Counting the bound states of a sech-type well in two-dimensional hyperbolic space

(a) A particle in two-dimensional hyperbolic space of curvature −1 has H = −∇² + V with V = −4 sech⁴r + sech⁶r (ħ²/2m = 1), where r is the distance from a fixed point. How many levels E₀ < E₁ < … lie below the continuum among radial states? Also enclose the highest of them.
(b) As in (a), with V = −4 sech⁴r + 2 sech⁶r.

Bounds are rounded outwards (lower ones down, upper ones up). Gaps and percentages come from the rounded numbers as printed.

(a) All levels below are those among radial states. Here ∇²ψ = ψ″ + ψ′ coth r, with weight sinh r. Put y = sech²r ∈ (0, 1], so that y′ = −2y tanh r, tanh²r = 1 − y and V = y³ − 4y². The continuum starts at 1/4, which is also the min–max value of any level that doesn't exist.

The Pöschl–Teller potential V₀ = −6y has levels eₙ = 1/4 − (3/2 − 2n)² for n < 3/4, and a continuum from 1/4. Since
  V − V₀ = 6y − 4y² + y³ = y(y − 2)² + 2y ≥ 0
min–max gives E₁ ≥ 1/4. So there is at most one level among radial states.

Take ψ = (1 + 2y/5)φ with φ = sech r, so that ψ′/φ = (−1 − 6y/5) tanh r. Averaging over the normalized φ², ⟨yⁿ⁺¹⟩/⟨yⁿ⟩ = (2n + 1)/(2n + 3), so ⟨y⟩ = 1/3, ⟨y²⟩ = 1/5, ⟨y³⟩ = 1/7, ⟨y⁴⟩ = 1/9 and ⟨y⁵⟩ = 1/11. Then
  norm = ⟨1 + 4y/5 + 4y²/25⟩ = 1 + 4/15 + 4/125 = 487/375
  kinetic = ⟨1 + 7y/5 − 24y²/25 − 36y³/25⟩ = 1 + 7/15 − 24/125 − 36/175 = 2806/2625
  potential = ⟨−4y² − 11y³/5 + 4y⁴/25 + 4y⁵/25⟩ = −4/5 − 11/35 + 4/225 + 4/275 = −3749/3465
and E₀ ≤ (2806/2625 − 3749/3465)/(487/375) = −161/16071 < −0.0100. That is below 1/4, so the count among radial states is exactly one.

For real W(r), integrating ‖ψ′ + Wψ‖² by parts gives H = A†A + U, with A = d/dr + W and U = V + div W − W², where div W = W′ + W coth r. As A†A ≥ 0, E₀ ≥ inf U, and a number lies under U if the difference can be written with no negative term. With W = (a + by) tanh r, U = a − a² + (a² − 2ab + a − b)y + (2ab − b² + 3b − 4)y² + (b² + 1)y³, and inf U is largest near a = 1.04 and b = 0.515. For W = (26/25 + y/2) tanh r,
  div W = 26/25 + 27y/50 + 3y²/2 and W² = 676/625 − 26y/625 − 79y²/100 − y³/4
  U = −26/625 + 727y/1250 − 171y²/100 + 5y³/4
  U + 9/200 = 17/5000 + 727y/1250 − 171y²/100 + 5y³/4 = (5/4)y(y − 171/250)² + (17/5000 − 161y/50000) ≥ 0
so E₀ ≥ −9/200 = −0.045.

So −0.0450 ≤ E₀ ≤ −0.0100, a gap of 13% of its binding energy (0.260). Numerically (uncertified) E₀ ≈ −0.01038. On the same scale the lower bound misses it by 13%, and the upper by 0.15%.

(b) Put y = sech²r ∈ (0, 1], so that y′ = −2y tanh r, tanh²r = 1 − y and V = 2y³ − 4y².

The Pöschl–Teller potential V₀ = −6y has levels eₙ = 1/4 − (3/2 − 2n)² for n < 3/4, and a continuum from 1/4. Since
  V − V₀ = 6y − 4y² + 2y³ = 2y(y − 1)² + 4y ≥ 0
min–max gives E₁ ≥ 1/4. So there is at most one level among radial states.

Take ψ = (1 + y/5)φ with φ = (sech r)^(5/6), so that ψ′/φ = (−5/6 − 17y/30) tanh r. Averaging over the normalized φ², ⟨yⁿ⁺¹⟩/⟨yⁿ⟩ = (3n + 1)/(3n + 4), so ⟨y⟩ = 1/4, ⟨y²⟩ = 1/7, ⟨y³⟩ = 1/10, ⟨y⁴⟩ = 1/13 and ⟨y⁵⟩ = 1/16. Then
  norm = ⟨1 + 2y/5 + y²/25⟩ = 1 + 1/10 + 1/175 = 387/350
  kinetic = ⟨25/36 + y/4 − 187y²/300 − 289y³/900⟩ = 25/36 + 1/16 − 187/2100 − 289/9000 = 8901/14000
  potential = ⟨−4y² + 2y³/5 + 16y⁴/25 + 2y⁵/25⟩ = −4/7 + 1/25 + 16/325 + 1/200 = −1737/3640
and E₀ ≤ (8901/14000 − 1737/3640)/(387/350) = 3207/22360 < 0.14343. That is below 1/4, so the count among radial states is exactly one.

With W = (a + by) tanh r, U = a − a² + (a² − 2ab + a − b)y + (2ab − b² + 3b − 4)y² + (b² + 2)y³, and inf U is largest near a = 0.888 and b = 0.319. For W = (22/25 + 8y/25) tanh r,
  div W = 22/25 + 14y/25 + 24y²/25 and W² = 484/625 − 132y/625 − 288y²/625 − 64y³/625
  U = 66/625 + 482y/625 − 1612y²/625 + 1314y³/625
  U − 23/250 = (1314/625)y(y − 5/8)² + (61/1250)(y − 1/2)² + (7/5000 − y/800) ≥ 0
so E₀ ≥ 23/250 = 0.092.

So 0.09200 ≤ E₀ ≤ 0.14343, a gap of 48% of its binding energy (0.107). Numerically (uncertified) E₀ ≈ 0.143314. On the same scale the lower bound misses it by 48%, and the upper by 0.11%.